Entropy of a five-colour vertex model on the square lattice

Each edge of the infinite square lattice has one of the colours a, b, c, d, e. Counting the distinct colours on its four edges, a vertex has Boltzmann weight 1 with one colour or two colours; and is otherwise forbidden. Bound κ = lim Z^(1/N), where Z sums these weights on a rectangle of N vertices, with the outgoing edges free. The entropy per vertex is ln κ.

Bounds are rounded outwards (lower ones down, upper ones up). Gaps and percentages come from the printed numbers.

Let λₙ and μₙ be the growth factors of Z per row on an open strip and on a cylinder, with rows of n vertices. Building Z column by column instead uses a matrix S that is symmetric, because the weights are mirror symmetric. Rayleigh's principle for S, with half of a strip as trial vector, gives κ^(n−m) ≥ λₙ/λₘ for even m < n, and tr Sⁿ gives κⁿ ≤ μₙ for even n (Calkin–Wilf).

Each growth factor is the top eigenvalue of a transfer matrix T, in which a row stands for the n edges that lead to the next. Rows equivalent under spatial symmetry or any permutation of the states form one class. Entry (i, j) sums the weights of all rows of class j that can follow one of class i. Rows that are forbidden, or that nothing can follow, are left out.

With no vertices a row is one free edge, so λ₀ = 5.
Strip of 1, on a alone: λ₁ = 29.
Strip of 2, on aa, ab: T = [73 160; 40 112], so λ₂ = (185 + √27121)/2 ≈ 174.84.
Cylinder of 2, joined both ways round, on aa, ab: T = [29 44; 11 29], so μ₂ = 51.
Strip of 3, on aaa, aab, aba, abc: T = [185 736 308 576; 92 520 182 444; 77 364 197 276; 48 296 92 316] maps (48, 32, 24, 19) to (50768, 33860, 25316, 19988), so 19988/19 ≤ λ₃ ≤ 33860/32. Numerically, λ₃ ≈ 1056.1.
Cylinder of 3, on aaa, aab, abc: T = [61 300 132; 25 171 78; 11 78 51] maps (58, 31, 15) to (14818, 7921, 3821), so 3821/15 ≤ μ₃ ≤ 7921/31. Numerically, μ₃ ≈ 255.39.
Cylinder of 4, on aaaa, aaab, aabb, aabc, abab, abac, abcd: T = [149 944 448 1248 140 456 312; 59 491 220 666 95 315 144; 56 440 256 744 80 300 132; 26 222 124 469 33 160 106; 35 380 160 396 101 240 24; 19 210 100 320 40 165 78; 13 96 44 212 4 78 81] maps (25, 13, 13, 7, 9, 6, 3) to (35489, 18557, 18572, 10006, 13088, 8329, 4376), so 8329/6 ≤ μ₄ ≤ 4376/3. Numerically, μ₄ ≈ 1425.6.

Each eigenvalue lies between a Rayleigh quotient and the largest ratio (Tv)ᵢ/vᵢ of a positive vector (Collatz–Wielandt), and what follows uses those enclosures unrounded, or the exact values. The table takes the best m, and gives the least gap so far in ln κ over the entropy, Δ ≈ 1.80 per vertex. The time at n = 5 includes finding μ₅.
n | m | κ ≥ | κ ≤ | gap/Δ | time
1 | 0 | 5.8000 | – | – | <0.01 s
2 | 0 | 5.9134 | 7.1415 | 10% | <0.01 s
3 | 2 | 6.0401 | – | 9.3% | <0.01 s
4 | 2 | 6.0408 | 6.1447 | 0.95% | 0.03 s
5 | 4 | 6.0416 | – | 0.94% | 0.1 s
6 | 4 | 6.0417 | 6.0579 | 0.15% | 0.8 s
7 | 6 | 6.0417 | – | 0.15% | 0.9 s
8 | 6 | 6.0417 | 6.0449 | 0.029% | 27 s

Altogether 1.79868 ≤ ln κ ≤ 1.79922. Averaging each vertex weight independently, like Pauling, gives κ ≈ 25 × 145/625 = 5.8000, whose logarithm lies 2.3% of Δ below the lower bound.